Anharmonic zero-point energy of singlet FPbBr

In dimensionless normal coordinates q ∈ ℝ³, without rotational and Coriolis terms, model singlet FPbBr by H = Σωᵢ(pᵢ² + qᵢ²)/2 + V₃ + V₄ + 0.01Σqᵢ⁶, with pᵢ = −i∂ᵢ. In cm⁻¹, ω₁ = 517 (Pb–F stretch), ω₂ = 207 (Pb–Br stretch) and ω₃ = 111 (bend), and

V₃ = −26q₁³ + 3.1q₁²q₂ − 10q₁q₂q₃ + 23q₁q₃² − 6.8q₂³ − 2.1q₂²q₃ − 1.7q₃³,
V₄ = 1.7q₁⁴ − 0.34q₁²q₂² − 4.8q₁²q₃² + 0.26q₂⁴ − 0.069q₂²q₃² + 0.76q₃⁴.

These are the leading terms, rounded, of a fit to B3LYP/def2-TZVPP gradients, and the sextic wall is added by hand. Bound the lowest eigenvalue E. All claims are about this model, not about experiment.

Bounds, including any figure marked "at least", are rounded outwards (lower ones down, upper ones up), and the threshold for t is rounded up. Widths and percentages come from the printed numbers.

The wall is needed. Without it, the potential along q = t(1, 0, 1) is 314t² − 4.7t³ − 2.34t⁴, negative beyond t = 10.7, so a wave packet moved out there has arbitrarily low energy.

The harmonic ground state has energy 417.5, plus ¾(1.7 + 0.26 + 0.76) + ¼(−0.34 − 4.8 − 0.069) = 0.73775 from V₄ and 0.05625 from the wall. So E ≤ 418.294. At second order, V₃'s mean slopes lower this by 27.5²/1034 + 8.65²/414 + 3.6²/222 = 0.970, and its three-quantum states by 0.587 (0.327 from q₁³). The result, 416.737, is no bound.

For polynomials Wᵢ(q), ‖(∂ᵢ + Wᵢ)ψ‖² ≥ 0 says that pᵢ² ≥ ∂ᵢWᵢ − Wᵢ². So E ≥ L if the potential plus Σωᵢ(∂ᵢWᵢ − Wᵢ²)/2 − L is a sum of squares. A semidefinite program finds W and a Gram matrix of size 20, which are then made exact and checked. The slack is the distance from L to the best upper bound, 416.7493, relative to the 1.54 by which the harmonic state lies above that.

terms in Wᵢ | coefficients | L | slack | time
linear | 12 | 292.2 | 8090% | 100 ms
linear, and qᵢ², qᵢ³ | 18 | 382.5 | 2220% | 100 ms
any quadratic (without qᵢ³) | 30 | 370.1 | 3030% | 100 ms
cubic in qᵢ and one other mode | 48 | 412.9 | 250% | 100 ms
any cubic | 60 | 416.667 | 5.3% | 200 ms

Ritz's method gives E ≤ 417.329 with up to 2 quanta (10 states), 416.7509 with up to 4 quanta (35 states) and 416.7493 with up to 6 quanta (84 states). Up to 14 quanta change none of these digits.

The last certificate's largest terms are

W₁ ≈ 0.9991q₁ − 0.05q₁² − 0.0426 + 0.0289q₃² − 0.0118q₂q₃
W₂ ≈ 0.9997q₂ − 0.0328q₂² − 0.0277 − 0.0114q₁q₃ − 0.0078q₂q₃
W₃ ≈ 1.0005q₃ + 0.0718q₁q₃ − 0.0233 − 0.0155q₁²q₃ − 0.0149q₃²

To first order, −26q₁³ calls for 3·(−26)/1551 = −0.050 as the coefficient of q₁² in W₁; the optimum has −0.050. The dual program is a relaxation: it minimizes the energy over moments of q that obey just these inequalities. The next table gives the fall in L when one Wᵢ alone is kept linear, and uncertified moments for linear W / cubic W / the best Ritz state.

mode | loss | ⟨q⟩ | ⟨q²⟩ | ⟨q⁴⟩
1 (517) | 53 | −0.013 / 0.053 / 0.053 | 0.729 / 0.508 / 0.507 | 41.57 / 0.71 / 0.78
2 (207) | 11 | 0.005 / 0.042 / 0.042 | 0.616 / 0.504 / 0.503 | 21.74 / 0.76 / 0.76
3 (111) | 1.1 | 0.026 / 0.032 / 0.032 | 1.071 / 0.501 / 0.501 | 78.58 / 0.79 / 0.75

Of the first row's slack, the second row (one-mode terms) removes 73%, and the fourth (those and pairs of modes) 97%. For this model of singlet FPbBr, 416.667 ≤ E ≤ 416.7493, a width of 0.020% of E. The harmonic value 417.5 is too high by at least 0.75, and the second-order one is not excluded. With the wall raised from 0.01, the same methods give [416.768, 416.866] (width 0.098) at 0.03 and [417.02, 417.27] (width 0.25) at 0.1.

Gaps and ratios use the printed bounds unless stated. Intermediate decimals and uncertified values are each rounded from full precision, but the second-order result uses the printed terms. The final lower bound is the row 'any cubic', and needs its whole certificate, not just the terms printed.